Testing a 2-RDM bound against second-order perturbation theory: 6 electrons in 6 orbitals of the cation FO[SiH2+]

The cation FH₂OSi⁺ (SMILES FO[SiH2+]). Bond lengths in Å: Si–H4 1.45; Si–H5 1.46. We keep 6 electrons in 6 localized RHF/6-31G orbitals, and freeze the other 26. Filled in the mean field: 1 = σ(Si–H5), 2 = σ(Si–H4), 3 = p(O). Empty: 4 = p(Si), 5 = σ*(Si–H5), 6 = σ*(Si–H4).

H = Σ h_pq E_pq + ½ Σ (pq|rs)(E_pq E_rs − δ_qr E_ps), where E_pq = a_p†a_q + b_p†b_q, and a and b annihilate up and down electrons. Our bounds are for this finite model, defined by these rounded integrals, with h_pq = h_qp, (pq|rs) = (qp|rs) = (rs|pq) and all others zero. Repulsion integrals under 6 were replaced by their mean field. All energies are in millihartree.
h11 = −2473, h22 = −2521, h33 = −2533, h44 = −2087, h55 = −1825, h66 = −1834, h12 = −74, h15 = −99, h16 = −35, h25 = −3, h26 = −91, h34 = 43, h56 = −113
(11|11) = 567, (11|22) = 273, (11|33) = 230, (11|44) = 330, (11|55) = 525, (11|66) = 279, (22|22) = 569, (22|33) = 263, (22|44) = 330, (22|55) = 278, (22|66) = 525, (33|33) = 709, (33|44) = 333, (33|55) = 253, (33|66) = 275, (44|44) = 368, (44|55) = 320, (44|66) = 321, (55|55) = 532, (55|66) = 280, (66|66) = 530
(12|12) = 8, (14|14) = 31, (15|15) = 131, (16|16) = 16, (24|24) = 30, (25|25) = 15, (26|26) = 130, (34|34) = 63, (45|45) = 22, (46|46) = 23, (56|56) = 10
(11|15) = −65, (11|16) = −24, (11|25) = 36, (11|26) = 51, (11|34) = 33, (22|15) = 48, (22|16) = 38, (22|25) = −25, (22|26) = −65, (22|34) = 26, (22|56) = 7, (33|15) = 38, (33|25) = −14, (33|26) = 31, (33|34) = −142, (33|56) = −22, (44|12) = 14, (44|15) = 48, (44|16) = 7, (44|25) = 6, (44|26) = 48, (44|34) = 11, (55|15) = −96, (55|16) = −19, (55|25) = 30, (55|26) = 45, (55|34) = 22, (66|15) = 44, (66|16) = 32, (66|25) = −20, (66|26) = −94, (66|34) = 18
(12|15) = 15, (12|16) = 6, (12|25) = 6, (12|26) = 16, (13|14) = 8, (13|45) = 7, (14|24) = 18, (14|35) = 6, (14|45) = 24, (14|46) = 13, (15|16) = 10, (15|25) = −11, (15|26) = 10, (16|26) = −10, (16|56) = 8, (23|24) = 9, (23|46) = 8, (24|36) = 8, (24|45) = 13, (24|46) = 24, (25|26) = 13, (25|56) = 7, (26|34) = 7, (35|45) = 6, (36|46) = 7, (45|46) = 10

To see why a bound on the energy E of the lowest singlet is loose, we weaken the correlation. Let F = Σ ε_p n_p, where ε is the diagonal of the Fock matrix, and replace H by F + λ(H − F). Does the bound get the energy right to second order in λ, and which conditions make it do so? The variational 2-RDM (two-electron reduced density matrix) lower bound, or bootstrap, is a semidefinite program. Its unknowns are the one- and two-body moments (expectation values), and it minimizes ⟨H⟩ under conditions that the true state meets. The moments that it finds, the minimizer, need not be those of any state. They can be taken real, and averaged over spin rotations and the changes of orbitals' signs that leave H unchanged. We start with the sum rules ⟨N⟩ = 6, ⟨E_pq N⟩ = 6⟨E_pq⟩ and ⟨S²⟩ = 0, and with ⟨O†O⟩ ≥ 0 for every O that removes two electrons (the P condition), adds two (Q) or moves one (G). At each step we try further conditions, shortlist them by their results, and from that list keep the cheapest that gains at least three quarters as much as the best, as λ → 0 when we aim at weak coupling and otherwise at λ = 1.

For orbital 1, say, α1 = a1†a1, β1 = b1†b1, α1′ = 1 − α1, n1 = E11, m1 = 2 − n1, S1 is its spin, and z1, s1 and d1 project on zero, single and double occupation. A configuration lists the number of electrons in each orbital. The upper bound comes from a trial state, here the lowest singlet eigenvector, at −10195.488. Its main configurations, with their weights rounded down, are 222000 97.0%, 022020 0.97%, 202002 0.93%, 220200 0.39%, 112200 0.09%, 202011 0.08%. Numbers are computed in floating point unless they are called proved. Proved bounds are rounded outwards. Unproved energies and gains can be off by 1 in their last digit, as we round them so that they add up. Working uses the printed numbers, an expectation value given without working uses the unrounded moments, and a 0 may be a small number rounded.

The ε_p = h_pp + Σ_i [2(pp|ii) − (pi|pi)], summed over filled i, are −908, −888, −838, −225, 141 and 178. The mean-field determinant has ⟨H⟩ = −10161.
Second-order perturbation theory lowers the energy by λ² times the sum over excitations of a squared matrix element divided by the rise in F. That is 131²/2098 ≈ 8.18 for 11→55, 130²/2132 ≈ 7.93 for 22→66, 63²/1226 ≈ 3.24 for 33→44, 31²/1366 ≈ 0.70 for 11→44, 30²/1326 ≈ 0.68 for 22→44, 2·18²/1346 ≈ 0.48 for 12→44, 4·10²/2115 ≈ 0.19 for 12→56, 2·13²/2095 ≈ 0.16 for 22→56 and 0.78 for the rest, which add up to 22.34.

At λ = 1, ½ and ¼, the lowest singlet's energy less the determinant's, divided by λ², is −34.488, −26.748 and −24.290. The gaps that P, Q and G leave, divided by λ², are 3.481, 1.933 and 1.593. Their limit as λ → 0 comes from another semidefinite program, for the first- and second-order changes in the moments, and is 1.396. It isn't zero, so P, Q and G get even the second-order energy wrong.

Step 1. We aim at weak coupling, and look at λ = ¼, with the lowest eigenvector there as the trial state. We show a few of the moments, rounded, in units of 10⁻⁶. We mostly pick ones that differ a lot from the trial state's, or that a test below depends on.
moment | meaning | trial state | minimizer
z2 | σ(Si–H4) empty | 327 | 348
m1m3 | holes in σ(Si–H5) times holes in p(O) | 5 | 337
m3n5 | holes in p(O) times electrons in σ*(Si–H5) | 5 | 270
n4n5 | electrons in p(Si) times electrons in σ*(Si–H5) | 5 | 300
S2·S3 | spin correlation of σ(Si–H4) and p(O) | −5 | −23
E41E53 | electrons from σ(Si–H5) to p(Si) and from p(O) to σ*(Si–H5) | −4135 | −14024
E42E63 | electrons from σ(Si–H4) to p(Si) and from p(O) to σ*(Si–H4) | −3234 | −10512
Against the trial state, the minimizer changes the terms of H that move no electrons by +0.102. Among the others, it saves most on moving two electrons from σ(Si–H4) and p(O) to p(Si) and σ*(Si–H4) (−0.036), then two electrons from σ(Si–H5) and p(O) to p(Si) and σ*(Si–H5) (−0.030), then two electrons from σ(Si–H5) and σ(Si–H4) to p(Si) (−0.027).
With K = n4 + n5 + n6 electrons excited, ⟨K(K − 1)⟩/⟨K⟩ would be 1 for double excitations alone. It is 1.00 in the trial state and 1.75 in the minimizer, whose excitations come in larger bunches.

To leading order, a double excitation's probability is the square of its amplitude, the moment that moves two electrons from given filled to given empty spin orbitals. So the sum of those squares, divided by half the number of excited electrons, should be at most 1 to that order. It is 0.999 in the trial state and 1.147 in the minimizer, which gets more amplitude than it pays for in excited electrons.

To find the numbered tests, we scan thousands of simple inequalities at the minimizer, and pick a few that it breaks, favouring short ones with a large estimated gain.

(1) The spin of σ(Si–H4) can't pair fully with p(O) and p(Si) at once. They have spin j ≤ 1, and its product with a spin ½ is at least −(j + 1)/2. So S2·(S3 + S4) ≥ −s2.
⟨s2 + S2·S3 + S2·S4⟩ = 17 + (−23) + 0 = −6, which is impossible. The trial state gives 42.

(2) An odd number of electrons in p(O) leaves a net spin. With Y = m3 − 1 and T = 2 S2 + S3, Y + 2Tz is odd, so its square is at least 1, and averaging over rotations gives 3Y² + 4T² ≥ 3.
⟨Y²⟩ = ⟨1 − m3 + 2 z3⟩ = 1000000 − 481 + 2(197) = 999913
⟨T²⟩ = ⟨3 s2 + ¾ s3 + 4 S2·S3⟩ = 3(17) + ¾(86) + 4(−23) = 23.5
⟨3Y² + 4T² − 3⟩ = 3(999913) + 4(23.5) − 3000000 = −167, which is impossible. The trial state gives 498. Mixing in 167/665 ≈ 25% of the trial state would repair it, so alone it can close at most that much of the gap.

Erdahl's T1 condition is ⟨O†O + OO†⟩ ≥ 0 for any sum O of products of three annihilators. The three-body terms cancel. T2 is like T1, but for products of a creator followed by two annihilators. T2′ extends T2 by letting each of its two squares add its own single annihilators, on any of the same orbitals, to O. Three sets in braces give the orbitals for each of O's three factors. Doublet or quartet limits O to that spin. We can ask that a few orbitals have a positive reduced density matrix, with only the electron numbers and spins that the other orbitals can complete. Its higher moments are new unknowns, shared with any other condition on those orbitals.
A condition's cost is its number of Lagrange multipliers: one for an equation or inequality, and r(r + 1)/2 for each spin block with r rows, which makes 2034 for P, Q and G.
Several candidates are chosen in advance, with each factor on all the filled or all the empty orbitals. They include two blocks of T2′ that we already expect, together, to get the second order right. To search for good orbitals for another condition, we estimate the gains of many choices at the λ that we look at, solve with up to three of the most promising, and list the best at that λ. Other candidates may just take the orbitals of a numbered test. In all we solve with 19 conditions, and list 13.
condition | cost | gap/λ² at 1 | at ½ | at ¼ | as λ → 0
(2) alone | 1 | 3.443 | 1.895 | 1.569 | 1.396
(1) for every choice of orbitals | 60 | 3.466 | 1.913 | 1.579 | 1.394
T1 on {1,2,3}{1,2,3}{4,5,6} | 423 | 2.452 | 1.105 | 0.851 | 0.710
T2 on {4,5,6}†{1,2,3}{1,2,3} | 423 | 3.481 | 1.933 | 1.593 | 1.396
T2′ on {1,2,3}†{4,5,6}{4,5,6} | 825 | 2.195 | 0.782 | 0.406 | 0.181
T2′ on {4,5,6}†{1,2,3}{1,2,3} | 825 | 2.822 | 0.912 | 0.420 | 0.079
density matrix of {1,2,5,6} | 860 | 1.619 | 0.619 | 0.394 | 0.247
T2′ on {1,2,5}†{1,6}{2,5,6} | 981 | 2.588 | 1.216 | 0.946 | 0.795
T1 on {2,3,5}{1,4,5,6}{1,4,5,6} | 1110 | 1.841 | 0.832 | 0.671 | 0.596
T2′ on {2,4,6}†{2,3}{1,4,6} | 1252 | 3.138 | 1.504 | 1.166 | 0.965
T2′ on {1,2,3}†{4,5,6}{4,5,6} plus T2′ on {4,5,6}†{1,2,3}{1,2,3} | 1650 | 2.135 | 0.692 | 0.295 | 0.000
T2 on {4,5,6}†{1,2,3}{4,5,6} | 1863 | 2.526 | 0.877 | 0.516 | 0.402
doublet T1 | 2485 | 0.541 | 0.215 | 0.207 | 0.220
The cheapest that gets the second order right, to these digits, is T2′ on {1,2,3}†{4,5,6}{4,5,6} plus T2′ on {4,5,6}†{1,2,3}{1,2,3}. We keep T2′ on {4,5,6}†{1,2,3}{1,2,3}.

Step 2. We aim at weak coupling, and look at λ = ¼, with the lowest eigenvector there as the trial state.
moment | meaning | trial state | minimizer
d4 | p(Si) doubly occupied | 268 | 291
m1m3 | holes in σ(Si–H5) times holes in p(O) | 5 | 594
n4n5 | electrons in p(Si) times electrons in σ*(Si–H5) | 5 | 643
S3·S4 | spin correlation of p(O) and p(Si) | 1 | −18
E41E42 | electrons from σ(Si–H5) to p(Si) and from σ(Si–H4) to p(Si) | −7239 | −8435
⟨K(K − 1)⟩/⟨K⟩ is 2.53, against 1.00 in the trial state.

The ratio of squared amplitudes to excited pairs is now 0.999.

(3) W = 2 S3·S4 − S4·S5 vanishes unless p(Si) has an unpaired electron. If only orbital 3 has one too, W ≥ −3/2, and if only 5 has, W ≥ −¼. If both have, W is ¼ in the quartet and −¼ ± ½√7 in the doublets. So, rounding down, W ≥ −(13/8) s4.
⟨(13/8) s4 + 2 S3·S4 − S4·S5⟩ = (13/8)(13) + 2(−18) − 4 ≈ −18.9, which is impossible. The trial state gives 20.2.

(4) An odd number of electrons in p(O) leaves a net spin. With Y = m3 − 1 and T = 2 S1 + S3 + 2 S4, Y + 2Tz is odd, so 3Y² + 4T² ≥ 3.
⟨Y²⟩ = ⟨1 − m3 + 2 z3⟩ = 1000000 − 480 + 2(188) = 999896
⟨T²⟩ = ⟨3 s1 + ¾ s3 + 3 s4 + 4 S1·S3 + 8 S1·S4 + 4 S3·S4⟩ = 3(5) + ¾(103) + 3(13) + 4(−7) + 8(0) + 4(−18) ≈ 31
⟨3Y² + 4T² − 3⟩ = 3(999896) + 4(31) − 3000000 = −188, which is impossible. The trial state gives 590.

Braces limit O to some orbitals. Three-positivity is ⟨O†O⟩ ≥ 0 for every O with terms of degree one and three, with the three-body moments as new unknowns.
We solve with 18 conditions, and list 10.
condition | cost | gap/λ² at 1 | at ½ | at ¼ | as λ → 0
density matrix of {1,3,4} | 105 | 2.650 | 0.811 | 0.369 | 0.079
(3) for every choice of orbitals | 120 | 2.822 | 0.909 | 0.415 | 0.079
T1 on {1,2,3}{4,5,6}{4,5,6} | 423 | 2.322 | 0.704 | 0.319 | 0.079
T1 on {1,2,3}{1,2,3}{4,5,6} | 423 | 2.261 | 0.707 | 0.304 | 0.077
T2′ on {1,2,3}†{4,5,6}{4,5,6} | 825 | 2.135 | 0.692 | 0.295 | 0.000
three-positivity on {1,2,5} | 1094 | 2.327 | 0.661 | 0.273 | 0.016
quartet T2 on {1,2,3,5,6} | 1275 | 0.903 | 0.200 | 0.078 | 0.018
T2 on {1,2,3}†{1,2,3}{4,5,6} | 1863 | 1.958 | 0.629 | 0.278 | 0.056
T2′ on {1,2,3,5}†{5,6}{1,2,3} | 2011 | 1.913 | 0.584 | 0.255 | 0.063
all of T1 | 2695 | 0.520 | 0.150 | 0.070 | 0.023
The cheapest that gets the second order right, to these digits, is T2′ on {1,2,3}†{4,5,6}{4,5,6}. We keep T2′ on {1,2,3}†{4,5,6}{4,5,6}.

Step 3. We aim at full strength, and look at λ = 1. The unit is now 10⁻⁴.
moment | meaning | trial state | minimizer
m1n4 | holes in σ(Si–H5) times electrons in p(Si) | 48 | 237
m1n5 | holes in σ(Si–H5) times electrons in σ*(Si–H5) | 424 | 470
n4n5 | electrons in p(Si) times electrons in σ*(Si–H5) | 7 | 185
E43² | a pair from p(O) to p(Si) | −1261 | −1453
E65m3 | an electron from σ*(Si–H5) to σ*(Si–H4), times holes in p(O) | 2 | −78
Against the trial state, the minimizer changes the terms of H that move no electrons by +4.07. Among the others, it saves most on moving a pair from p(O) to p(Si) (−1.21), then a pair from σ(Si–H5) to σ*(Si–H5) (−0.79), then a pair from σ(Si–H4) to σ*(Si–H4) (−0.61).
⟨K(K − 1)⟩/⟨K⟩ is 2.12, against 1.02 in the trial state.

(5) This tests the amplitude for moving an electron from σ*(Si–H5) to σ*(Si–H4) with the T1 operators u = a1a4b5, v = a1b2a4 and w = a1a4b6, writing (u,v) for ⟨u†v + vu†⟩.
(u,u) = ⟨α1α4β5 + α1′α4′β5′⟩ = ⟨½ m1 − ¼ m1n4 − ¼ m1n5 + ¼ n4n5 + ⅓ S1·S4 − ⅓ S1·S5 − ⅓ S4·S5⟩ = ½(271) − ¼(237) − ¼(470) + ¼(185) + ⅓(−3) − ⅓(1) − ⅓(−1) = 4
(v,v) = ⟨α1β2α4 + α1′β2′α4′⟩ = ⟨½ n4 + ¼ m1m2 − ¼ m1n4 − ¼ m2n4 − ⅓ S1·S2 + ⅓ S1·S4 − ⅓ S2·S4⟩ = ½(190) + ¼(161) − ¼(237) − ¼(198) − ⅓(−9) + ⅓(−3) − ⅓(−2) ≈ 29.2
(w,w) = ⟨α1α4β6 + α1′α4′β6′⟩ = ⟨½ m1 − ¼ m1n4 − ¼ m1n6 + ¼ n4n6 + ⅓ S1·S4 − ⅓ S1·S6 − ⅓ S4·S6⟩ = ½(271) − ¼(237) − ¼(137) + ¼(149) + ⅓(−3) − ⅓(−2) − ⅓(−1) ≈ 79
(u,v) = ⟨b5†b2α1′ − b5†b2α4⟩ = ⟨⅓ E52m1 − ⅓ E52n4 − ⅙ E51E12 − ⅙ E42E54⟩ = ⅓(16) − ⅓(−16) − ⅙(17) − ⅙(−14) ≈ 10.2
(u,w) = ⟨−b6†b5α1′ + b6†b5α4⟩ = ⟨−⅓ E65m1 + ⅓ E65n4 + ⅙ E61E15 + ⅙ E45E64⟩ = −⅓(114) + ⅓(−26) + ⅙(55) + ⅙(10) ≈ −36
(v,w) = ⟨b6†b2α1′ − b6†b2α4⟩ = ⟨⅓ E62m1 − ⅓ E62n4 − ⅙ E61E12 − ⅙ E42E64⟩ = ⅓(19) − ⅓(−10) − ⅙(10) − ⅙(−21) = 11.5
For O = 3u − v + w, (O,O) = 9(4) + 29.2 + 79 − 6(10.2) + 6(−36) − 2(11.5) = −156, which is impossible. The trial state gives 89. So alone it can close at most 156/245 ≈ 64% of the gap.

(6) This tests the amplitude for moving an electron from σ*(Si–H5) to σ*(Si–H4) with the T2 operators u = b5†a3a5, v = b5†a3a6 and w = b6†a3a5.
(u,u) = ⟨α3α5β5′ + α3′α5′β5⟩ = ⟨½ n5 − d5 + ⅔ S3·S5⟩ = ½(248) − 114 + ⅔(−2) ≈ 8.7
(v,v) = ⟨α3β5′α6 + α3′β5α6′⟩ = ⟨½ n6 + ¼ m3n5 − ¼ m3n6 − ¼ n5n6 + ⅓ S3·S5 + ⅓ S3·S6 + ⅓ S5·S6⟩ = ½(236) + ¼(150) − ¼(87) − ¼(75) + ⅓(−2) + ⅓(−1) + ⅓(−12) = 110
(w,w) = ⟨α3α5β6′ + α3′α5′β6⟩ = ⟨½ n5 − ¼ m3n5 + ¼ m3n6 − ¼ n5n6 + ⅓ S3·S5 + ⅓ S3·S6 + ⅓ S5·S6⟩ = ½(248) − ¼(150) + ¼(87) − ¼(75) + ⅓(−2) + ⅓(−1) + ⅓(−12) = 84.5
(u,v) = ⟨a6†a5 − a6†a5α3′ − a6†a5β5⟩ = ⟨½ E65 − ½ n5E65 − ⅙ E65m3 − ⅙ E63E35⟩ = ½(92) − ½(46) − ⅙(−78) − ⅙(−32) ≈ 41
(u,w) = ⟨b6†b5α3′ − b6†b5α5⟩ = ⟨−½ n5E65 + ⅓ E65m3 − ⅙ E63E35⟩ = −½(46) + ⅓(−78) − ⅙(−32) ≈ −44
(v,w) = ⟨−a6†b6†b5a5⟩ = ⟨−½ E65²⟩ = −½(64) = −32
For O = 4u − v + w, (O,O) = 16(8.7) + 110 + 84.5 − 8(41) + 8(−44) − 2(−32) ≈ −282, which is impossible. The trial state gives 53.

We solve with 11 conditions, and list 7.
condition | cost | gap/λ² at 1 | at ½ | at ¼ | as λ → 0
(5) alone | 1 | 2.010 | 0.635 | 0.270 | 0.000
T1 on {1,2,3}{1,2,3}{4,5,6} | 423 | 1.800 | 0.520 | 0.217 | 0.000
T2 on {3,5,6} | 423 | 2.030 | 0.636 | 0.272 | 0.000
T2 on {1,2,3}†{1,2,3}{4,5,6} | 1863 | 1.686 | 0.495 | 0.200 | 0.000
T2 on {1,2,3,5} | 2380 | 1.695 | 0.499 | 0.204 | 0.000
all of T1 | 2695 | 0.401 | 0.119 | 0.056 | 0.000
T2′ on {1,2,3,5} | 2928 | 1.639 | 0.463 | 0.187 | 0.000
We keep all of T1.

Step 4. We aim at full strength, and look at λ = 1.
moment | meaning | trial state | minimizer
m1m2 | holes in σ(Si–H5) times holes in σ(Si–H4) | 24 | 67
m1n4 | holes in σ(Si–H5) times electrons in p(Si) | 48 | 100
n4n5 | electrons in p(Si) times electrons in σ*(Si–H5) | 7 | 53
E43 | an electron from p(O) to p(Si) | 392 | 402
E43² | a pair from p(O) to p(Si) | −1261 | −1291
Against the trial state, the minimizer changes the terms of H that move no electrons by +0.93. Among the others, it saves most on moving a pair from p(O) to p(Si) (−0.19), then an electron from p(O) to p(Si) (−0.11), then two electrons from σ(Si–H5) and σ(Si–H4) to p(Si) (−0.11).
⟨K(K − 1)⟩/⟨K⟩ is 1.29, against 1.02 in the trial state.

We solve with 6 conditions, and list 5.
condition | cost | gap/λ² at 1 | at ½ | at ¼ | as λ → 0
T1 on {1,2,3}{1,2,3}{4,5,6} | 423 | 0.401 | 0.119 | 0.056 | 0.000
T2 on {4,5,6}†{1,2,3}{4,5,6} | 1863 | 0.374 | 0.100 | 0.044 | 0.000
T2 on {1,2,3}†{1,2,3}{4,5,6} | 1863 | 0.355 | 0.097 | 0.042 | 0.000
quartet T2 | 4095 | 0.204 | 0.048 | 0.018 | 0.000
T2 on {1,2,3,5,6}†{1,2,5}{1,3,5,6} | 6085 | 0.301 | 0.085 | 0.040 | 0.000
We keep quartet T2.

At λ = 1 the gap is now 0.204, and the error in the second-order energy has gone from 1.396 to 0.000. Leaving out each addition in turn would lose 0.000, 0.016, 0.098 and 0.197 at λ = 1. For comparison, P, Q and G would leave 0.541 with all of T1 at a cost of 2695, or 0.024 with all of T2′ at a cost of 30201.

For the conditions that we kept, the Lagrange multipliers write H as a constant plus terms with nonnegative expectation values (a sum-of-squares certificate, too long to print). Rounding them and the trial state, checking in exact arithmetic and rounding the result outwards proves −10195.692 ≤ E ≤ −10195.487.
Evaluating the certificate in the trial state shows where the remaining gap is, rounded so as to add up: 0.019 in P, 0.005 in Q, 0.054 in G, 0.001 in T2′ on {4,5,6}†{1,2,3}{1,2,3}, 0.017 in T2′ on {1,2,3}†{4,5,6}{4,5,6}, 0.032 in all of T1 and 0.076 in quartet T2.